Ground-space overlaps and the gap of a qubit chain with a matrix-product ground state

On an infinite chain with the states |0⟩, |1⟩, Ω has amplitudes ⋯A(s₁)A(s₂)⋯, where
A(0) = [[1,3], [0,2]]
A(1) = [[1,0], [−2,−2]]
In H = Σhᵢ, each h projects 3 adjacent sites on the kernel of their density matrix in Ω. Bound the bulk gap Δ.

All bounds are rounded outwards (lower ones down, upper ones up). Percentages come from the printed bounds.

The entries of A(s₁)A(s₂)A(s₃) give the 3-site states that occur in Ω:
(1,1): |000⟩ − 17|001⟩ − 5|010⟩ + 7|011⟩ + |100⟩ − 5|101⟩ + |110⟩ + |111⟩
(1,2): 21|000⟩ − 18|001⟩ − 27|010⟩ + 12|011⟩ + 9|100⟩ − 6|101⟩ + 3|110⟩
(2,1): −8|001⟩ − 4|010⟩ + 4|011⟩ − 2|100⟩ + 18|101⟩ + 2|110⟩ − 6|111⟩
(2,2): 8|000⟩ − 8|001⟩ − 20|010⟩ + 8|011⟩ − 26|100⟩ + 20|101⟩ + 14|110⟩ − 8|111⟩
They span 4 of 8 dimensions. Products of length 2 span all 2×2 matrices and 3 sites have exactly 4 zero-energy states. So on any longer stretch those differ only by their end indices, and Ω is the infinite chain's only one.

Lower bounds. Let εₘ be the least nonzero level of m consecutive terms with open ends. Terms more than 2 apart commute, so their products are ≥ 0, and ‖h‖ ≤ 1. Squaring the block and adding its translates, as Knabe did, then gives Δ ≥ (mεₘ − 2²)/(m − 2), which no length below makes positive. A semidefinite program also finds a γ for which H² − γH splits into positive m-term pieces and positive distant products, so Δ ≥ γ.
m | largest matrix | εₘ ≥ | unknowns in the program | γ | seconds
3 | 32 | 0.5602 | 78 | 0.4462 | 0.03
4 | 64 | 0.5237 | 406 | 0.448224 | 0.2
5 | 128 | 0.5026 | – | not run | 0.01
6 | 256 | 0.4893 | – | not run | 0.05
7 | 512 | 0.4804 | – | not run | 0.2
8 | 1024 | 0.4741 | – | not run | 1

The transfer map E(X) = ΣA(s)XA(s)ᵀ is [[2,3,3,9], [−2,0,0,6], [−2,0,0,6], [4,4,4,8]] on X₁₁,X₁₂,X₂₁,X₂₂. From (x + 4)x²(x − 14) = 0 its top eigenvalue is λ = 14, with left eigenvector L = [[2,3], [3,9]] and right R = [[9,3], [3,10]]. The next in modulus is −4, so the correlation length is 0.798.

Inner products of n-site ground states are entries of Eⁿ:
E²: [[28,42,42,126], [20,18,18,30], [20,18,18,30], [24,44,44,148]]
E³: [[392,588,588,1764], [88,180,180,636], [88,180,180,636], [464,664,664,1928]]
E⁴: [[5488,8232,8232,24696], [2000,2808,2808,8040], [2000,2808,2808,8040], [5984,9104,9104,27568]]
They fix δ = ‖G_XY G_YZ − G_XYZ‖, where G projects on the zero-energy states of adjacent stretches X, Y, Z. Following Fannes, Nachtergaele and Werner, cover the chain by blocks XY of m terms, s = |X| = |Z| sites apart. Each is at least εₘ(1 − G), and those projectors add up to an operator with gap at least 1 − 2δ. Averaging over the s placements gives Δ ≥ (s/m)εₘ(1 − 2δ):
3+2+3 sites: δ ≤ 0.292, Δ ≥ (3/3)·0.5602·0.416 ≥ 0.233
3+3+3 sites: δ ≤ 0.0829, Δ ≥ (3/4)·0.5237·0.8342 ≥ 0.327
4+3+4 sites: δ ≤ 0.0829, Δ ≥ (4/5)·0.5026·0.8342 ≥ 0.335
4+4+4 sites: δ ≤ 0.0238, Δ ≥ (4/6)·0.4893·0.9524 ≥ 0.310
5+4+5 sites: δ ≤ 0.0234, Δ ≥ (5/7)·0.4804·0.9532 ≥ 0.327
5+5+5 sites: δ ≤ 0.00668, Δ ≥ (5/8)·0.4741·0.98664 ≥ 0.292
Nachtergaele's martingale method instead sorts an excitation by the leftmost site Z at which it leaves the ground space. If YZ has n sites and m terms, X is infinite and δ√n < 1, then Δ ≥ εₘ(1 − δ√n)²/m:
∞+4+1 sites: δ ≤ 0.0255, δ√5 ≤ 0.058, Δ ≥ 0.5602·0.942²/3 ≥ 0.165
∞+5+1 sites: δ ≤ 0.00724, δ√6 ≤ 0.018, Δ ≥ 0.5237·0.982²/4 ≥ 0.126
∞+6+1 sites: δ ≤ 0.00207, δ√7 ≤ 0.006, Δ ≥ 0.5026·0.994²/5 ≥ 0.0993
∞+7+1 sites: δ ≤ 0.000592, δ√8 ≤ 0.002, Δ ≥ 0.4893·0.998²/6 ≥ 0.0812
∞+8+1 sites: δ ≤ 0.000169, δ√9 ≤ 0.001, Δ ≥ 0.4804·0.999²/7 ≥ 0.0684
∞+9+1 sites: δ ≤ 0.000049, δ√10 ≤ 0.001, Δ ≥ 0.4741·0.999²/8 ≥ 0.0591

One site has density matrix [[55,−40], [−40,43]]/98. A single mode Σₓe^(ikx)(Oₓ − ⟨O⟩)Ω is orthogonal to Ω, so Δ is at most its energy f/S, where f and S are the Fourier sums over all x of ⟨O₀†HOₓ⟩ and of the connected Cₓ = ⟨O₀†Oₓ⟩. Cₓ and S come from unrounded values. Leaving out each O that repeats a bound:
O | ⟨O⟩ | C₀, C₁, C₂ | f | k | S | Δ ≤
|0⟩⟨0| | 55/98 | 0.246, −459/4802, 81/2401 | 0.2142 − 0.03054 cos k + 0.005308 cos 2k | π | 0.5319 | 0.471
|0⟩⟨1| | −20/49 | 0.272, 279/2401, 9/2401 | 0.35632 + 0.37526 cos k + 0.066001 cos 2k | 2π/3 | 191/1274 | 0.906
|1⟩⟨0| | −20/49 | 0.395, 279/2401, 9/2401 | 0.7337 + 0.5383 cos k + 0.001381 cos 2k | π | 0.1727 | 1.14
Optimizing a plane wave of one tensor that replaces the A's on 1, 2, 3, 4, 5, 6 sites (4, 8, 16, 32, 64, 128 parameters, 0.1 s) gives Δ ≤ 0.448226, 0.448226, 0.448226, 0.448226, 0.448226, 0.448226 at k = π.

So 0.448224 ≤ Δ ≤ 0.448226, a width of under 0.001% of the upper bound. Overlapping blocks reach 75% of the upper bound, and the martingale method 37%.